Bosons with frustrated hopping on the star lattice at filling 1/4

Each site of the infinite star lattice (the 3.12.12 tiling, whose triangles are joined by link bonds) holds any number of bosons, n = b†b. A site has 2 triangle bonds and 1 link bond.
H = Σ_triangle K_ij + ½ Σ_link K_ij + Σ u_i, with K_ij = b_i†b_j + h.c. and u = 3n(n − 1).
Bound e, the lowest energy per site at mean density ⟨n⟩ = 1/4.

Bounds and percentage ranges are rounded outwards (lower ends down, upper ends up). Gaps and other percentages come from the printed numbers.

Anderson's bound writes H as a sum of overlapping cluster Hamiltonians h, each at least its lowest level. A chemical potential handles the density: replacing u by v = u + 2.5n shifts e by 0.625. Each h conserves N = Σ n, so small N can be diagonalized (levels at or near the minimum are rounded down, to certified floors). For the tail of large N, h is bounded by a sum of one-site floors, since ±K_ij ≤ n_i + n_j.
A triangle bond has h = K₁₂ + 0.4(v₁ + v₂). On |0, 2⟩, |1, 1⟩, |2, 0⟩ it is [4.4, √2, 0; √2, 2, √2; 0, √2, 4.4]. For N = 0…2 the lowest levels are 0, −0.0001, 0.868. For whole n the floor is 1.2n² − 1.2n ≥ 0 on each end, so h ≥ 0 for all N.
A link bond has 1/2 times the h of a triangle bond.
So e ≥ −0.625 − 0.0001 + 1/2 × (−0.0001) ≥ −0.626.

Trial states bound e from above. The best Gutzwiller product of one-site states that was found has probabilities P(0), P(1), … ≈ 0.754, 0.243, 0.003, <0.001, … with |⟨b⟩| = 0.47; its phases are optimized over a 6-site cell. From its unrounded amplitudes, on-site energy 0.0215 and hopping −0.3308 give e ≤ −0.309. Products of clusters of 2 sites, holding 1/3 of the triangle bonds and 1/3 of the link bonds, give −0.315. Those of 3 sites, holding all the triangle bonds, give −0.322.

In the table, a cluster's bonds first have equal weights within a class, each with its share of its ends. Then each u, n and bond gets its own weight. The chemical potential is optimized for every entry. Sectors up to the listed N (lower for a row's smaller clusters) are certified one by one. A star is all the bonds at one site. A double star is a bond and every bond that touches it. A star's rim is the bonds among its tips. 'With all neighbours' adds every adjacent site, and all bonds among them. An asterisk means that the tail's floor is reached, so a higher N could do better. Gaps from the reweighted bounds to −0.322 are relative to T = 0.336, the size of the hopping energy in the cluster product.
clusters | sites | N ≤ | states in the largest sector | e ≥ (equal) | e ≥ (reweighted) | gap | seconds
bonds | 2, 2 | 24 | 25 | −0.626 | −0.626 | 90% | 0.3
pairs of adjacent bonds of one class + link bonds | 3, 2 | 4 | 15 | −0.626 | −0.626 | 90% | 0.09
triangles + link bonds | 3, 2 | 4 | 15 | −0.438 | −0.376 | 16% | 0.07
stars | 4 | 5 | 56 | −0.626 | −0.626 | 90% | 0.1
stars with their rims | 4 | 5 | 56 | −0.413 | −0.376 | 16% | 0.08
double stars | 5, 6 | 8 | 1287 | −0.538 | −0.361 | 12% | 2
triangles with all neighbours | 6 | 10 | 3003 | −0.360* | −0.352 | 8.9% | 13
bonds with all neighbours | 5, 6 | 8 | 1287 | −0.397 | −0.361 | 12% | 2

For the triangles with all neighbours, leaving the weights of n or of u unoptimized gives −0.359 or −0.353. With all weights free, also making equivalent sites agree on every P(n) up to n = 4 adds nothing visible. At the reweighted optimum (−0.352) the 6-site cluster has N = 1 and 2 with weights 0.50 and 0.50, and P(n) ≈ 0.751, 0.248, 0.001, <0.001, … on a site of degree 3, against 0.753, 0.245, 0.002, <0.001, … in the cluster product. Thus −0.352 ≤ e ≤ −0.322, and the Gutzwiller bound is too high by 3.8% to 13% of T.

With the hopping scaled by s, using reweighted triangles with all neighbours:
s | e ≥ | Gutzwiller e ≤ | its largest |⟨b⟩|
1/4 | −0.087 | −0.072 | 0.45
1/2 | −0.175 | −0.148 | 0.46
3/4 | −0.263 | −0.227 | 0.46
5/4 | −0.442 | −0.393 | 0.47
3/2 | −0.532 | −0.478 | 0.48
2 | −0.713 (limited by the tail) | −0.651 | 0.48
As e is concave in s, the true hopping energy at s = 1 is at least (−0.713 + 0.322)/1 = −0.391 and at most (−0.322 + 0.087)/0.75 < −0.313.